Exactly solvable pieces for the spin-1 Heisenberg model on the stacked checkerboard lattice, J = (1, 1/4, 1)

Spins 1 sit on the infinite stacked checkerboard lattice (identical layers directly above each other). Its 3D cell has two sites (A1, A2), and A2(1,0,0) is A2 shifted by (1,0,0) cells. Each cell's eight bonds form three symmetry classes:
class 1, J₁ = 1: A1–A2, A1–A2(1,0,0), A1–A2(0,1,0), A1–A2(1,1,0) (in a layer, making sheets)
class 2, J₂ = 1/4: A1–A1(0,1,0), A2–A2(1,0,0) (in a layer, making chains)
class 3, J₃ = 1: A1–A1(0,0,1), A2–A2(0,0,1) (between layers, making chains)
H = Σ J Sᵢ·Sⱼ counts each bond once, with ħ = 1. Bound the ground-state energy per site, e.

Decimal bounds are rounded outwards (lower ones down, upper ones up). Gaps and percentages come from the printed numbers.

Let cₖ be the mean of ⟨S·S⟩ over class k. The classes have 2, 1 and 1 bonds per site, so e = 2c₁ + (1/4)c₂ + c₃. An operator inequality on a small piece, averaged over its symmetry copies, constrains c₁, c₂ and c₃ in any state. Minimizing e under such constraints gives a lower bound. A piece's sites are numbered as listed, and a sum of spins shares its letter with its quantum number.

Single bonds allow −2 ≤ c₁, c₂, c₃ ≤ 1, so e ≥ −13/2, with the optimum c = (−2, −2, −2).

Stars.
(a) On the six-arm star {A1, A2, A1(0,0,1), A1(0,0,−1), A2(1,0,0), A2(0,1,0), A2(1,1,0)}, K = S₂+…+S₇ and T = S₁+K give S₁·K = (1/2)T(T+1) − (1/2)K(K+1) − 1, with minimum −7 at (K, T) = (6, 5) (next −6 at (5, 4), then −5 at (4, 3)). Its bonds 1–2, 1–5, 1–6, 1–7 (class 1) and 1–3, 1–4 (class 3) give 4c₁ + 2c₃ ≥ −7, which the last optimum's −12 violates.
(b) On the eight-arm star {A1, A2, A1(0,1,0), A1(0,−1,0), A1(0,0,1), A1(0,0,−1), A2(1,0,0), A2(0,1,0), A2(1,1,0)}, K = S₂+…+S₉ and T = S₁+K give S₁·K = (1/2)T(T+1) − (1/2)K(K+1) − 1, with minimum −9 at (K, T) = (8, 7) (next −8 at (7, 6), then −7 at (6, 5)). Its bonds 1–2, 1–7, 1–8, 1–9 (class 1), 1–3, 1–4 (class 2) and 1–5, 1–6 (class 3) give 4c₁ + 2c₂ + 2c₃ ≥ −9, which the last optimum's −16 violates.
By (a) and (b), e = (3/8)(4c₁ + 2c₃) + (1/8)(4c₁ + 2c₂ + 2c₃) ≥ −21/8 − 9/8 = −15/4, now at c = (−5/4, −1, −1).

Simplices.
(c) On the tetrahedron {A1, A2, A1(0,−1,0), A2(1,0,0)}, T = S₁+S₂+S₃+S₄ gives S₁·S₂ + S₁·S₃ + S₁·S₄ + S₂·S₃ + S₂·S₄ + S₃·S₄ = (1/2)T(T+1) − 4, with minimum −4 at T = 0 (next −3 at 1, then −1 at 2). Its bonds 1–2, 1–4, 2–3, 3–4 (class 1) and 1–3, 2–4 (class 2) give 4c₁ + 2c₂ ≥ −4, which the last optimum's −7 violates.
The new optimum also rests on a piece of an earlier kind.
(d) On the two-arm star {A1, A1(0,0,1), A1(0,0,−1)}, K = S₂+S₃ and T = S₁+K give S₁·K = (1/2)T(T+1) − (1/2)K(K+1) − 1, with minimum −3 at (K, T) = (2, 1) (next −2 at (1, 0), then −1 at (1, 1) and (2, 2)). Its two bonds of class 3 give 2c₃ ≥ −3, which the last optimum's −2 satisfies.
By (d), (a) and (c), e = (1/8)(2c₃) + (3/8)(4c₁ + 2c₃) + (1/8)(4c₁ + 2c₂) ≥ −3/8 − 21/8 − 1/2 = −7/2, now at c = (−1, 0, −3/2).

Complete multipartite pieces gain nothing, as c = (−1, 0, −3/2) still satisfies all 4 inequalities kept for these pieces, which aren't listed here.

Pieces with weighted inner bonds.
(e) On the 7-site piece {A1, A1(0,0,1), A1(0,0,−1), A2, A2(1,0,0), A2(0,1,0), A2(1,1,0)}, K = S₄+S₅, L = S₆+S₇, M = S₂+S₃+K+L and T = S₁+M give 2S₁·M + S₆·S₇ + S₄·S₅ = T(T+1) − M(M+1) + (1/2)L(L+1) + (1/2)K(K+1) − 6, with minimum −12 at (K, L, M, T) = (1, 1, 4, 3), (1, 2, 5, 4) and (2, 2, 6, 5) (next −11 at (0, 1, 3, 2) and (0, 2, 4, 3)), up to swapping like groups of sites. Its bonds 1–4, 1–5, 1–6, 1–7 (class 1), 4–5, 6–7 (class 2) and 1–2, 1–3 (class 3), counted with their weights, give 8c₁ + 2c₂ + 4c₃ ≥ −12, which the last optimum's −14 violates.
By (a) and (e), e = (1/4)(4c₁ + 2c₃) + (1/8)(8c₁ + 2c₂ + 4c₃) ≥ −7/4 − 3/2 = −13/4, now at c = (−5/4, 1, −1).

Trial states give upper bounds.
Put A2 down and A1 up, reversing with each step along the third axis. Then 4 of 4, 0 of 2 and 2 of 2 bonds are antiparallel, so c = (−1, 1, −1) and e ≤ −11/4 = −2.75.
On each antiparallel bond, with i up and j down, now apply exp(−2iθ SˣᵢSʸⱼ), and write s = sin θ, u = cos θ. These gates commute, and a partner of spin S shortens a site's mean spin by u^(2S). Summing 2S over a site's partners gives m = 12. With g = uᵐ⁻¹, a gated bond's ⟨S·S⟩ is multiplied by gᵢgⱼ + s(gᵢ + gⱼ), and any other's by u^(2S) for each partner that its ends don't share:
  c₁ = −u²² − 2su¹¹
  c₂ = u¹⁶
  c₃ = −u²² − 2su¹¹
At s = 0.09, c ≈ (−1.08655, 0.93701, −1.08655) and e ≤ −3.0253.

Each row keeps the pieces above it, except in the last column. Gaps run from the exact fractions above to the −3.0253 of the gated state, relative to its magnitude.
pieces added | inequalities kept for these pieces (the strongest for each left side) | e ≥ | gap | e ≥ from these and single bonds
single bonds | 6 | −6.5000 | 115% | −6.5000
stars | 18 | −3.7500 | 24% | −3.7500
simplices | 1 | −3.5000 | 16% | −4.7500
complete multipartite pieces | 4 | −3.5000 | 16% | −4.8750
pieces with weighted inner bonds | 79 | −3.2500 | 7.4% | −3.2500
The last column also rests on:
  2c₁ + 2c₂ ≥ −6, from equal weights on the square {A1, A2, A1(0,−1,0), A2(1,0,0)} (opposite corners first)
  4c₁ ≥ −6, from equal weights on the square {A1, A1(1,0,0), A2(1,0,0), A2(1,1,0)} (opposite corners first)
  2c₁ + 2c₃ ≥ −6, from equal weights on the square {A1, A2(0,0,1), A2, A1(0,0,1)} (opposite corners first)
  for simplices, e = (3/4)(−c₂) + c₃ + (1/2)(4c₁ + 2c₂) ≥ −3/4 − 2 − 2 = −19/4
  for complete multipartite pieces, e = (1/8)(2c₁ + 2c₂) + (3/16)(4c₁) + (1/2)(2c₁ + 2c₃) ≥ −3/4 − 9/8 − 3 = −39/8
  for pieces with weighted inner bonds, e = (1/4)(−c₂) + (1/4)(8c₁ + 2c₂ + 4c₃) ≥ −1/4 − 3 = −13/4
Of the inequalities kept in all rows together, 94 aren't printed above, as no bound in the table needs them.

So −3.2500 ≤ e ≤ −3.0253. The gated state leaves slack 0.4807 in (a) and 0.8354 in (e). Multiplied by 1/4 and 1/8, that is 53.5% and 46.5% of the gap of 0.2247. With e ≤ −3.0253, single bonds and the lettered inequalities force −1.500 ≤ c₁ ≤ −0.775; c₂ ≥ 0.101; −1.500 ≤ c₃ ≤ −0.275.

Varying J₂ alone also uses:
  2c₂ + 2c₃ ≥ −5, from equal weights on the four-arm star {A1, A1(0,1,0), A1(0,−1,0), A1(0,0,1), A1(0,0,−1)}
  12c₁ + 6c₂ ≥ −10, from weights 2 (1–2, 1–3, 1–4, 1–5, 1–6, 1–7) and 1 (2–3, 2–4, 3–4, 5–6, 5–7, 6–7) on the 7-site piece {A1, A2, A1(0,−1,0), A2(1,0,0), A1(0,1,0), A2(0,1,0), A2(1,1,0)}
  12c₁ + 6c₂ + 4c₃ ≥ −14, from weights 2 (1–2, 1–3, 1–4, 1–5, 1–6, 1–7, 1–8, 1–9) and 1 (4–5, 4–6, 5–6, 7–8, 7–9, 8–9) on the 9-site piece {A1, A1(0,0,1), A1(0,0,−1), A2, A1(0,−1,0), A2(1,0,0), A1(0,1,0), A2(0,1,0), A2(1,1,0)}
The bound is then a broken line:
J₂ | optimal c | e ≥
0 to 1/2 | (−5/4, 1, −1) | −7/2 + J₂
1/2 to 1 | (−5/6, 1/3, −3/2) | −19/6 + (1/3)J₂
1 to 4/3 | (−1/6, −1, −3/2) | −11/6 − J₂
4/3 to 2 | (−1/12, −3/2, −1) | −7/6 − (3/2)J₂